Beyond T2 with three-electron density matrices: singlet ZnS at 3 Å, (8e, 8o)

The bond is stretched from 2.05 to 3 Å. H is the Coulomb Hamiltonian of 8 electrons in the 8 natural orbitals of a ¹A₁ CASSCF/cc-pVDZ solution, with 19 inner orbitals (10 a₁, 1 a₂, 4 b₁, 4 b₂) kept full. This finite model is defined by its integrals in double precision, and its lower bounds say nothing about the continuum.

Orbitals (C2v labels; main atomic weights; outer means beyond the valence shells):
1 (a₁): S 3sσ
2 (b₁), 3 (b₂): S 3pπ
4 (a₁): σ; Zn 4s 80%, S 3p 16%
5 (a₁): σ*; S 3p 76%, Zn 4s 15%
6 (a₁): Zn 4pσ
7 (b₁), 8 (b₂): outer S dπ

The determinant Φ with occupations |22220000⟩ lies at −2175.2813 hartree. E is H's lowest singlet eigenvalue, in millihartree (mEh) from there, and −E will be called the correlation energy. How much of the gap that the two-electron conditions leave do the four three-electron conditions close, and which of them matter?

Energy bounds are rounded outwards (lower ones down, upper ones up). The gaps and percentages that follow come from the printed numbers, except the last sentence's shares, which are rounded to add up to 100%.

⟨H⟩ is linear in the one- and two-electron density matrices (the moments), so its minimum under conditions that every state obeys is a lower bound, here certified in interval arithmetic. The minimizing moments are called the optimum. With annihilators a, occupations n = a†a and their total N, ⟨B†B⟩ ≥ 0 for any linear combination B of monomials aa (D), a†a† (Q) or a†a (G). For aaa (T1) or a†aa (T2), the three-electron terms cancel in ⟨B†B + BB†⟩ ≥ 0. The moments are spin-invariant, and obey the sum rules ⟨X(N − 8)⟩ = ⟨XS_z⟩ = 0 for X = 1 or a†a.

Full CI (492 ¹A₁ functions) gives a state Ψ with the leading weights |22220000⟩ 0.853, |22202000⟩ 0.031, |22022000⟩ 0.030, |20222000⟩ 0.030, |22201100⟩ 0.012, |11221010⟩ 0.0074. Another singlet lies only about 11 mEh higher, so an optimum may resemble a mixture of states more than Ψ. Ψ proves E ≤ −77.8903 and is numerically exact, so a lower bound's gap to that is its own slack. With two-electron moments alone:
conditions | E ≥ | gap | gap over −E | seconds
DQG | −108.6 | 30.7097 | 39% | 0.2
DQG+T1 | −93.21 | 15.3197 | 20% | 0.4
DQG+T1+T2 | −78.561 | 0.6707 | 0.86% | 2.2

T1 and T2 each ask only that a sum of two squares be positive. With three-electron moments as further unknowns, each square can be held positive alone: ⟨B†B⟩ ≥ 0 for B of type aaa (D3) and a†a†a† (Q3), which add up to T1, and a†aa (E3) and a†a†a (F3), which add up to T2. The sum rules, now also with X = a†a†aa, tie the 56 electron triples to the 28 pairs. The unknowns grow from 352 to 4,488, and the new conditions are matrices of these sizes, by spatial symmetry.
operators | a₁ | a₂ | b₁ | b₂
D3, Q3, spin 1/2 | 52 | 32 | 42 | 42
D3, Q3, spin 3/2 | 12 | 16 | 14 | 14
E3, F3, spin 1/2 | 160 | 96 | 128 | 128
E3, F3, spin 3/2 | 64 | 48 | 56 | 56

Each line below adds some of them to DQG+T1+T2. An eigenvalue is the least value of a condition's mean square over B with coefficients of norm 1, and the last column has those below −10⁻⁵ of the conditions left out, at the optimum found. That optimum is uncertified. Its three-electron moments do not enter ⟨H⟩ and need not be unique, so one violated inequality can sometimes be mended at no cost, even where the whole condition cannot.
added | E ≥ | gap over −E | share of the DQG+T1+T2 gap closed | seconds | eigenvalues
D3 and Q3 | −78.552 | 0.85% | 1.3% | 57 | E3 −0.0036, F3 −0.0062
E3 | −78.216 | 0.42% | 51% | 59 | D3 −0.00002, Q3 −0.0016, F3 −0.0036
F3 | −78.171 | 0.36% | 58% | 59 | D3 −0.0010, Q3 −0.00005, E3 −0.0020
E3 and F3 | −77.9425 | 0.067% | 92% | 76 | Q3 −0.00002
all four | −77.9411 | 0.065% | 92% | 105 | –

With D3 and Q3, the optimum violates F3, for example on orbitals 1 [S 3sσ], 2 [S 3pπ] and 8 [outer S dπ]. For B = a†₁↑a†₂↑a₈↓, B†B = (1−n₁↑)(1−n₂↑)n₈↓ = n₈↓ − n₁↑n₈↓ − n₂↑n₈↓ + n₁↑n₂↑n₈↓ has the mean 0.0001 in Ψ, but −0.0003 in that optimum. T2 lets this pass, because the optimum's ⟨BB†⟩ is about 0.93, which makes up for it. Imposing this inequality alone gains next to nothing.

With E3, the optimum violates F3, for example on orbitals 2, 3 [S 3pπ]. For B = a†₂↑a†₃↑a₃↓, B†B = (1−n₂↑)(1−n₃↑)n₃↓ = n₃↓ − n₂↑n₃↓ − n₃↑n₃↓ + n₂↑n₃↑n₃↓ has the mean 0.0003 in Ψ, but −0.0007 in that optimum. T2 lets this pass, because the optimum's ⟨BB†⟩ is about 0.0082, which makes up for it. Imposing this inequality alone gives E ≥ −78.214, closing 0.6% of the gap of that rung.

With F3, the optimum violates E3, for example on orbitals 2 [S 3pπ], 4 [σ], 5 [σ*], 6 [Zn 4pσ] and 7 [outer S dπ]. Take B₁ = a†₂↓a₅↑a₄↑, B₂ = a†₇↓a₆↑a₅↑ and B₃ = a†₅↓a₇↑a₆↑.
rounded mean of | Ψ | optimum
B₁†B₁ = (1−n₂↓)n₄↑n₅↑ = n₄↑n₅↑ − n₂↓n₄↑n₅↑ | 0.03445 | 0.03521
B₂†B₂ = n₅↑n₆↑(1−n₇↓) | 0.00184 | 0.00183
B₃†B₃ = (1−n₅↓)n₆↑n₇↑ | 0.00019 | 0.00029
B₁†B₂ = −n₅↑a†₄↑a†₇↓a₆↑a₂↓ | 0.00104 | 0.00110
B₁†B₃ = a†₄↑a†₅↑a₂↓a†₅↓a₇↑a₆↑ = −a†₄↑a†₅↑a†₅↓a₇↑a₆↑a₂↓ | −0.00178 | −0.00177
B₂†B₃ = n₆↑a†₅↑a†₅↓a₇↓a₇↑ | 0.00008 | 0.00078
For B = B₁ − 4B₂ + 10B₃, the last column gives ⟨B†B⟩ = 0.03521 + 16×0.00183 + 100×0.00029 − 8×0.00110 − 20×0.00177 − 80×0.00078 = −0.01311, against 0.03257 in Ψ. T2 lets this pass, because the optimum's ⟨BB†⟩ is about 9.8, which makes up for it. Imposing this 3×3 block alone gains next to nothing.

The optima can be compared with Ψ. In this selection, n with no arrow counts both spins, and S is an orbital's spin.
rounded mean of | Ψ | all four | DQG+T1+T2 | DQG
n₁ | 1.973 | 1.972 | 1.972 | 1.967
n₂, n₃ | 1.916 | 1.916 | 1.898 | 1.664
n₄ | 1.895 | 1.895 | 1.888 | 1.760
n₅ | 0.226 | 0.228 | 0.266 | 0.821
n₆ | 0.042 | 0.042 | 0.045 | 0.077
n₇, n₈ | 0.016 | 0.016 | 0.016 | 0.024
a†₅↑a†₅↓a₄↓a₄↑ | −0.164 | −0.164 | −0.158 | −0.076
a†₅↑a†₅↓a₂↓a₂↑ | −0.162 | −0.162 | −0.162 | −0.089
a†₆↑a†₆↓a₄↓a₄↑ | −0.079 | −0.079 | −0.079 | −0.116
S₅·S₆ | −0.016 | −0.016 | −0.017 | −0.014
S₁·S₅ | −0.007 | −0.007 | −0.007 | −0.006

So −77.9411 ≤ E ≤ −77.8903. The three-electron conditions divide the gap by about 0.6707/0.0508 = 13, for 48 times the run time. What is left is the sum of the certificate's squares in Ψ. In the one found, before rounding, E3 holds 52%, F3 holds 43%, D3 holds 3% and the others 2%.